Frustrating spins 1/2 on a 10-site fragment of the body-centred cubic lattice

All 10 sites have spin s = 1/2. H = Σ J Sᵢ·Sⱼ over 14 bonds:
J = 1 on 1–5, 2–4, 2–6, 3–7, 4–7, 4–9, 5–8, 5–10, 6–9
J = −1 on 4–10, 6–10
J = x on 1–3, 3–8, 5–7
As x rises from 0, bound the first point x* at which the ground state's total spin changes.

Bounds are rounded outwards (lower ones down, upper ones up), and the intercepts and slopes of the states' lines are rounded up.

Write H = A + xB. For x ≤ 0, Lieb–Mattis applies to the sublattices {1,3,4,6,8,10} and {2,5,7,9}, of spins 6×1/2 = 3 and 4×1/2 = 2, so S = 1. Let E be the lowest energy with S = 1, and F that of the other 5 sectors. Certified diagonalization (<0.1 s) gives, at x = 0:
S | multiplets | energy ≥ | slope ⟨B⟩ ≤
0 | 42 | −3.986 | −0.415
1 | 90 | −4.342 | 0.186
2 | 75 | −3.583 | 0.385
3 | 35 | −2.317 | 0.389
4 | 9 | −0.387 | 0.748
The one sector left out has energy ≥ 1.749.

Split B into solvable pieces, with S(…) summing spins:
  S₃·S(1,8) ≥ −(1/2)×(1 + 1) = −1
  S₅·S₇ ≥ −(1/2)×(1/2 + 1) = −0.75
So B ≥ −1 − 0.75 = −1.75. By Weyl, F ≥ −3.986 − 1.75x while E's state at x = 0 gives E ≤ −4.341 + 0.186x, so x* ≥ 0.355/1.936 ≥ 0.183.

E and F are concave, so they lie above their chords and below their states' lines ⟨A⟩ + x⟨B⟩. The spin holds while one of E's lines is under F's chords, and has changed once one of F's lines is under E's chords.
x = 2: E ≥ −6.338 with line −3.325 − 1.506x, and F ≥ −6.24 (S = 0) with line −3.233 − 1.502x.
  −4.341 + 0.186x minus F's chord is −0.355 at 0 and 2.271 at 2, so x* ≥ 2×0.355/2.626 ≥ 0.27.
x = 1: E ≥ −4.965 with line −3.782 − 1.181x, and F ≥ −4.888 (S = 0) with line −3.719 − 1.167x.
  −4.341 + 0.186x minus F's chord is −0.355 at 0 and 0.733 at 1, so x* ≥ 1×0.355/1.088 ≥ 0.32.
x = 0.5: E ≥ −4.471 with line −4.113 − 0.715x, and F ≥ −4.358 (S = 0) with line −3.884 − 0.944x.
  [0, 0.5] is safe: at worst, at 0.5, −4.470 < −4.358.
  [0.5, 1] is safe: at worst, where two of E's lines meet at 0.331/0.466, −4.620 < −4.581.
  [1, 2] is safe: at worst, where two of E's lines meet at 0.457/0.325, −5.442 < −5.438.

So S = 1 for every x up to 2, and x* is larger, if it exists. Classical spins start to cant near 0.0979. Further diagonalization finds a ground state with S = 1 at x = 3, 5 and 10.